Keeping one direction of a positive remainder for a quartic single well

(a) A particle on the line has H = −d²/dx² + V with V = 4x⁴ + x³/4 − x/4 (ħ²/2m = 1). E₀ is its lowest energy. Compare V with a solvable potential, then improve that bound by the Cauchy–Schwarz inequality.
(b) As in (a), with V = 4x⁴ + x³ − x/4.

Bounds are rounded outwards (lower ones down, upper ones up). Percentages come from the rounded numbers as printed.

(a) With the harmonic potential V₀ = 25x²/4, H₀ has levels eₙ = (5/2)(2n + 1). It has φ = e^(−5x²/4) at energy e₀ = 5/2 and a gap Δ = 5 above it. The remainder P = V − V₀ + 13/5 is nonnegative,
  V − V₀ + 13/5 = 4x⁴ + x³/4 − 25x²/4 − x/4 + 13/5 = 4(x² + x/32 − 4/5)² + (1/64)(x − 8/5)² + 167x²/1280 ≥ 0
and dropping it gives E₀ ≥ 5/2 − 13/5 = −1/10.

Keep instead P ≥ |Pφ⟩⟨Pφ|/⟨P⟩ and H₀ ≥ e₀ + Δ(1 − |φ⟩⟨φ|). Their sum exceeds e₀ by at least the lower eigenvalue δ of a 2 × 2 matrix on the span of φ and Pφ, with trace Δ + ⟨P²⟩/⟨P⟩ and determinant Δ⟨P⟩. Averaging over the normalized φ², x is Gaussian with mean 0 and variance 1/5, so ⟨x⟩ = 0, ⟨x²⟩ = 1/5, ⟨x³⟩ = 0, ⟨x⁴⟩ = 3/25, ⟨x⁵⟩ = 0, ⟨x⁶⟩ = 3/25, ⟨x⁷⟩ = 0 and ⟨x⁸⟩ = 21/125. Then
  ⟨P⟩ = ⟨4x⁴ + x³/4 − 25x²/4 − x/4 + 13/5⟩ = 12/25 − 5/4 + 13/5 = 183/100
  ⟨P²⟩ = ⟨16x⁸ + 2x⁷ − 799x⁶/16 − 41x⁵/8 + 4779x⁴/80 + 177x³/40 − 519x²/16 − 13x/10 + 169/25⟩ = 336/125 − 2397/400 + 14337/2000 − 519/80 + 169/25 = 8273/2000
  trace = 5 + (8273/2000)/(183/100) = 26573/3660 and determinant = 183/20
so E₀ ≥ −1/10 + δ = −1/10 + 26573/7320 − √((26573/7320)² − 183/20) > 1.523. From above, φ itself gives E₀ ≤ −1/10 + 183/100 = 173/100 = 1.73.

So 1.523 ≤ E₀ ≤ 1.730, a gap of 12% of the zero-point energy (1.73). Numerically (uncertified) E₀ ≈ 1.6825. On the same scale the lower bounds −0.100 and 1.523 miss it by 103% and 9.2%, and the upper by 2.7%. The projection recovers 91% of what dropping P lost.

(b) With the harmonic potential V₀ = 25x²/4, H₀ has levels eₙ = (5/2)(2n + 1). It has φ = e^(−5x²/4) at energy e₀ = 5/2 and a gap Δ = 5 above it. The remainder P = V − V₀ + 61/20 is nonnegative,
  V − V₀ + 61/20 = 4x⁴ + x³ − 25x²/4 − x/4 + 61/20 = 4(x² + x/8 − 5/6)² + (5/16)(x + 14/15)² + x²/24 ≥ 0
and dropping it gives E₀ ≥ 5/2 − 61/20 = −11/20.

Averaging over the normalized φ², x is Gaussian with mean 0 and variance 1/5, so ⟨x⟩ = 0, ⟨x²⟩ = 1/5, ⟨x³⟩ = 0, ⟨x⁴⟩ = 3/25, ⟨x⁵⟩ = 0, ⟨x⁶⟩ = 3/25, ⟨x⁷⟩ = 0 and ⟨x⁸⟩ = 21/125. Then
  ⟨P⟩ = ⟨4x⁴ + x³ − 25x²/4 − x/4 + 61/20⟩ = 12/25 − 5/4 + 61/20 = 57/25
  ⟨P²⟩ = ⟨16x⁸ + 8x⁷ − 49x⁶ − 29x⁵/2 + 5037x⁴/80 + 369x³/40 − 609x²/16 − 61x/40 + 3721/400⟩ = 336/125 − 147/25 + 15111/2000 − 609/80 + 3721/400 = 12107/2000
  trace = 5 + (12107/2000)/(57/25) = 34907/4560 and determinant = 57/5
so E₀ ≥ −11/20 + δ = −11/20 + 34907/9120 − √((34907/9120)² − 57/5) > 1.474. From above, φ itself gives E₀ ≤ −11/20 + 57/25 = 173/100 = 1.73.

So 1.474 ≤ E₀ ≤ 1.730, a gap of 15% of the zero-point energy (1.71). Numerically (uncertified) E₀ ≈ 1.6741. On the same scale the lower bounds −0.550 and 1.474 miss it by 130% and 12%, and the upper by 3.3%. The projection recovers 91% of what dropping P lost.